Charge transfer with five strictly correlated electrons on 11 sites of a triangular lattice

A finite lattice model has five electrons, at most one per site. Along two unit vectors at 60°, the sites are A (0,0), B (0,1), C (4,0), D (5,0), E (3,1), F (4,1), G (5,1), H (3,2), J (4,2), K (2,3), L (3,3):

  A       C D
   B     E F G
          H J
         K L

The screened pair energy 100 exp(−r/5)/r is rounded to w = 82, 41, 34, 22, 18, 14, 13, 11, 10, 9, 7, 7, 7, 6 at squared distances r² = 1, 3, 4, 7, 9, 12, 13, 16, 19, 21, 25, 27, 28, 31. For 0 ≤ x ≤ 0.75 the mean occupations are ρ = A 0.35, B 0.75 − x, C 0.45, D 0.45, E 0.65, F 0.65, G 0.65, H 0.45, J 0.4, K 0.2, L x. A plan is a mixture of configurations (lists of occupied sites) with these means, and V(x) is the least mean repulsion of any plan.

The pair energies are
   B  C  D  E  F  G  H  J  K  L
A 82 11  7 13  9  6 10  7 10  7
B    13  9 18 11  7 13  9 14 10
C       82 82 82 41 41 34 22 22
D          41 82 82 34 41 18 22
E             82 34 82 41 41 34
F                82 82 82 34 41
G                   41 82 22 34
H                      82 82 82
J                         41 82
K                            82

Lower bounds. For a potential u on the sites, let c be the least of repulsion minus summed u over the 462 configurations. Averaging over a plan gives V(x) ≥ c + Σ u_i ρ_i(x), a line of slope u_L − u_B. Each u below is optimal at the stated x, and a configuration that attains c is in brackets.
1. At x = 0, u = (0, 11, 91, 80, 107, 148, 82, 88, 77, 3, 10) has c = 265 − 272 = −7 (ABCGH) and Σuρ = 375.25 − x, so V ≥ 368.25 − x.
2. At x = 0.75, u = (0, 9, 186, 182, 195, 253, 186, 215, 210, 107, 152) has c = 349 − 793 = −444 (ACDHJ) and Σuρ = 786.6 + 143x, so V ≥ 342.6 + 143x.
3. Lines 1 and 2 cross at x ≈ 0.18, where u = (0, 11, 176, 172, 187, 235, 176, 188, 184, 90, 117) has c = 405 − 778 = −373 (ADEFJ) and Σuρ = 729.75 + 106x, so V ≥ 356.75 + 106x.
4. Lines 1 and 3 cross at x ≈ 0.11, where u = (0, 11, 176, 165, 194, 235, 169, 177, 166, 90, 99) has c = 361 − 716 = −355 (ACEGH) and Σuρ = 714.45 + 88x, so V ≥ 359.45 + 88x.
5. Lines 2 and 3 cross at x ≈ 0.38, where u = (0, 11, 188, 191, 199, 255, 195, 208, 204, 98, 137) has c = 405 − 849 = −444 (ADEFJ) and Σuρ = 795.45 + 126x, so V ≥ 351.45 + 126x.
6. Lines 1 and 4 cross at x ≈ 0.10, where u = (0, 11, 89, 78, 107, 148, 82, 90, 79, 3, 12) has c = 265 − 272 = −7 (ABCGH) and Σuρ = 375.15 + x, so V ≥ 368.15 + x.
7. Lines 3 and 5 cross at x ≈ 0.27, where u = (0, 11, 176, 179, 187, 242, 183, 195, 191, 97, 124) has c = 405 − 799 = −394 (ADEFJ) and Σuρ = 749.35 + 113x, so V ≥ 355.35 + 113x.
8. Lines 2 and 5 cross at x ≈ 0.52, where u = (0, 9, 192, 188, 201, 259, 192, 215, 208, 101, 144) has c = 349 − 803 = −454 (ACDHJ) and Σuρ = 801.7 + 135x, so V ≥ 347.7 + 135x.
9. Lines 5 and 8 cross at x ≈ 0.42, where u = (0, 9, 192, 191, 201, 259, 195, 212, 208, 98, 141) has c = 349 − 803 = −454 (ACDHJ) and Σuρ = 803.05 + 132x, so V ≥ 349.05 + 132x.
10. Lines 2 and 8 cross at x ≈ 0.64, where u = (0, 9, 192, 188, 201, 259, 192, 215, 210, 101, 146) has c = 349 − 805 = −456 (ACDHJ) and Σuρ = 802.5 + 137x, so V ≥ 346.5 + 137x.

Upper bounds. At both ends, and wherever the highest line changes, a plan attains it:
x = 0: 0.3 BCFGH + 0.2 BDEFJ + 0.1 ABDEJ + 0.1 ADEGH + 0.1 AEFGK + 0.05 ADEJK + 0.05 BCEGH + 0.05 BCEGJ + 0.05 BCFGK costs 0.3·413 + 0.2·416 + 0.1·268 + 0.1·350 + 0.1·333 + 0.05·260 + 0.05·372 + 0.05·361 + 0.05·328 = 368.25.
Lines 1 and 6, x = 0.1/2 = 0.05: 0.35 BCFGH + 0.15 BDEFJ + 0.1 ADEJK + 0.1 AEFGK + 0.1 BCEGJ + 0.05 ABDEJ + 0.05 ADEFL + 0.05 ADEGH + 0.05 BDEGH costs 0.35·413 + 0.15·416 + 0.1·260 + 0.1·333 + 0.1·361 + 0.05·268 + 0.05·338 + 0.05·350 + 0.05·361 = 368.2.
Lines 6 and 4, x = 8.7/87 = 0.1: 0.35 BCFGH + 0.15 ADEJK + 0.15 BDEFJ + 0.1 BCEGJ + 0.05 ADEFL + 0.05 ADEGH + 0.05 AEFGK + 0.05 AEFGL + 0.05 BDEGH costs 0.35·413 + 0.15·260 + 0.15·416 + 0.1·361 + 0.05·338 + 0.05·350 + 0.05·333 + 0.05·342 + 0.05·361 = 368.25.
Lines 4 and 3, x = 2.7/18 = 0.15: 0.35 BCFGH + 0.15 ADEJK + 0.15 BDEFJ + 0.1 AEFGL + 0.05 ADEFL + 0.05 ADEGH + 0.05 BCEGJ + 0.05 BDEGH + 0.05 CEGJK costs 0.35·413 + 0.15·260 + 0.15·416 + 0.1·342 + 0.05·338 + 0.05·350 + 0.05·361 + 0.05·361 + 0.05·440 = 372.65.
Lines 3 and 7, x = 1.4/7 = 0.2: 0.3 BCFGH + 0.15 AEFGL + 0.15 BDEFJ + 0.1 ADEJK + 0.1 CEGJK + 0.05 ADEFL + 0.05 ADEGH + 0.05 BCDHJ + 0.05 BDEGH costs 0.3·413 + 0.15·342 + 0.15·416 + 0.1·260 + 0.1·440 + 0.05·338 + 0.05·350 + 0.05·358 + 0.05·361 = 377.95.
Lines 7 and 5, x = 3.9/13 = 0.3: 0.3 BCFGH + 0.15 ADEFL + 0.1 ADEHJ + 0.1 AEFGL + 0.1 CEGJK + 0.1 DEGJK + 0.05 BCDHJ + 0.05 BDEFJ + 0.05 BEFGL costs 0.3·413 + 0.15·338 + 0.1·358 + 0.1·342 + 0.1·440 + 0.1·443 + 0.05·358 + 0.05·416 + 0.05·353 = 389.25.
Lines 5 and 9, x = 2.4/6 = 0.4: 0.25 AEFGL + 0.2 BCFGH + 0.15 BCDHJ + 0.1 CEGJK + 0.1 DEFJK + 0.1 DEGHL + 0.05 ADEFJ + 0.05 ADEFL costs 0.25·342 + 0.2·413 + 0.15·358 + 0.1·440 + 0.1·503 + 0.1·486 + 0.05·405 + 0.05·338 = 401.85.
Lines 9 and 8, x = 1.35/3 = 0.45: 0.3 AEFGL + 0.15 BCDHJ + 0.15 BCFGH + 0.15 DEFJK + 0.1 DEGHL + 0.05 ACDHJ + 0.05 CEFGL + 0.05 CEGJK costs 0.3·342 + 0.15·358 + 0.15·413 + 0.15·503 + 0.1·486 + 0.05·349 + 0.05·534 + 0.05·440 = 408.45.
Lines 8 and 10, x = 1.2/2 = 0.6: 0.3 AEFGL + 0.15 BCDHJ + 0.15 CFGHL + 0.15 DEFJK + 0.1 DEGHL + 0.05 ACDHJ + 0.05 CEFGL + 0.05 CEGJK costs 0.3·342 + 0.15·358 + 0.15·548 + 0.15·503 + 0.1·486 + 0.05·349 + 0.05·534 + 0.05·440 = 428.7.
Lines 10 and 2, x = 3.9/6 = 0.65: 0.3 AEFGL + 0.2 CFGHL + 0.15 DEFJK + 0.1 BCDHJ + 0.1 DEGHL + 0.05 ACDHJ + 0.05 CDEJL + 0.05 CEGJK costs 0.3·342 + 0.2·548 + 0.15·503 + 0.1·358 + 0.1·486 + 0.05·349 + 0.05·481 + 0.05·440 = 435.55.
x = 0.75: 0.2 AEFGL + 0.2 CFGHL + 0.15 DEFJK + 0.1 ACGHL + 0.1 DEFJL + 0.1 DEGHL + 0.05 ACDHJ + 0.05 CDEJL + 0.05 CEGJK costs 0.2·342 + 0.2·548 + 0.15·503 + 0.1·295 + 0.1·548 + 0.1·486 + 0.05·349 + 0.05·481 + 0.05·440 = 449.85.
Mixing neighbouring plans attains it in between, so V is exact throughout. Its greatest sag below its end-to-end chord is 12.06, and relative to that the largest gap was 63% with 2 lines, 19% with 3 or 4, 7.8% with 5 to 7, 0.83% with 8 and 0.62% with 9.

At a kink two potentials are optimal, so their difference stops a combination of counts n from fluctuating:
x | slope | in every optimal plan
0.05 | −1 → 1 | n(HJL) − n(CD) = 0
0.1 | 1 → 88 | n(AB) = 1
0.15 | 88 → 106 | 18n(JL) + 11n(H) + 7n(DG) − 7n(E) = 18, and also n(HJL) = 1
0.2 | 106 → 113 | n(ABCE) = 2
0.3 | 113 → 126 | n(FHJL) − 11n(K) − 12n(AB) = −10, and also n(ABK) = 1
0.4 | 126 → 132 | 3n(B) + 2n(ADGK) + n(E) = 5, and also n(BE) = 1
0.45 | 132 → 135 | n(HKL) − n(DG) = 0
0.6 | 135 → 137 | n(JL) = 1
0.65 | 137 → 143 | 2n(KL) + n(ABHJ) = 3
For any bias b between 1 and 88, V(x) − bx is least at x = 0.1.